Temple and Schur bounds for Cu₄ as a butterfly

All 4 sites are Cu²⁺ (s = 1/2). H = Σ J Sᵢ·Sⱼ over 5 bonds (model values, cm⁻¹):
J = 90 on 2–3
J = 80 on 2–4
J = 20 on 1–2, 1–3, 1–4
Bound E(S), the lowest energy of total spin S, and find the ground state's spin.

Bounds are rounded outwards (lower ones down, upper ones up), and the terms of Schur's sum are rounded up. Errors and differences come from the printed numbers.

With S(…) summing spins, H is H₀ = 80 S₂·S(3,4) + 20 S₁·S(2,3,4) plus V = 10 S₂·S₃. If S(3,4) and S(2,3,4) have spins a and b, H₀ has Kambe's levels ε = −40 a(a+1) + 30 b(b+1) + 10 S(S+1) − 37.5. Also 10 S₂·S₃ ≥ −10×(1/2)×(1/2 + 1) = −7.5.

By Weyl, a sector's nth level is at least its nth ε − 7.5; ρ is this bound for n = 2. Its first Kambe state has ⟨H⟩ = η ≥ E, where each bond of V adds J × projection factors × the dot product of the groups it joins. V's squared elements w to other states follow from 6j symbols, and only nonzero ones are listed. Temple gives E ≥ η − Σw/(ρ − η) if η < ρ. The Schur complement gives E ≥ L if L < ρ and Σ w/(ε − 7.5 − L) ≤ η − L.

S = 1, 3 multiplets: (a, b) = (1, 1/2) at ε = −75, (0, 1/2) at 5, (1, 3/2) at 15.
  η = −75 + 10×(1/2)×(−1) = −80, and ρ = −2.5.
  To (0, 1/2) at 5: w = 10²×3/16 = 18.75
  Temple: E ≥ −80 − 18.75/77.5 ≥ −80.242.
  Schur: L = −80.242 works, as 18.75/77.742 ≤ 0.2412 ≤ 0.242.

S = 0, 2 multiplets: (a, b) = (1, 1/2) at ε = −95, (0, 1/2) at −15.
  η = −95 + 10×(1/2)×(−1) = −100, and ρ = −22.5.
  To (0, 1/2) at −15: w = 10²×3/16 = 18.75
  Temple: E ≥ −100 − 18.75/77.5 ≥ −100.242.
  Schur: L = −100.242 works, as 18.75/77.742 ≤ 0.2412 ≤ 0.242.

Diagonalization certifies −80.220019 ≤ E(1) ≤ −80.220018. Errors from that upper end, relative to η − E ≈ −80 + 80.220018 = 0.220018, with Schur and Ritz keeping the lowest Kambe states exactly:
  Weyl: ≥ −82.5 (1036%)
  Temple: ≥ −80.242 (10%)
  1 state: ≥ −80.242 (10%), ≤ −80 (100%)
  2 states: ≥ −80.220019 (<0.01%), ≤ −80.220018 (<0.01%)
Second-order perturbation theory, −80 − 18.75/80 ≈ −80.234, is too low by 6.4% of η − E.

For other spins Weyl gives E(2) ≥ 47.5 from (1, 3/2). So S = 0 is lowest, by between −80.220019 + 100 = 19.779981 and −80.220018 + 100.242 = 20.021982 cm⁻¹.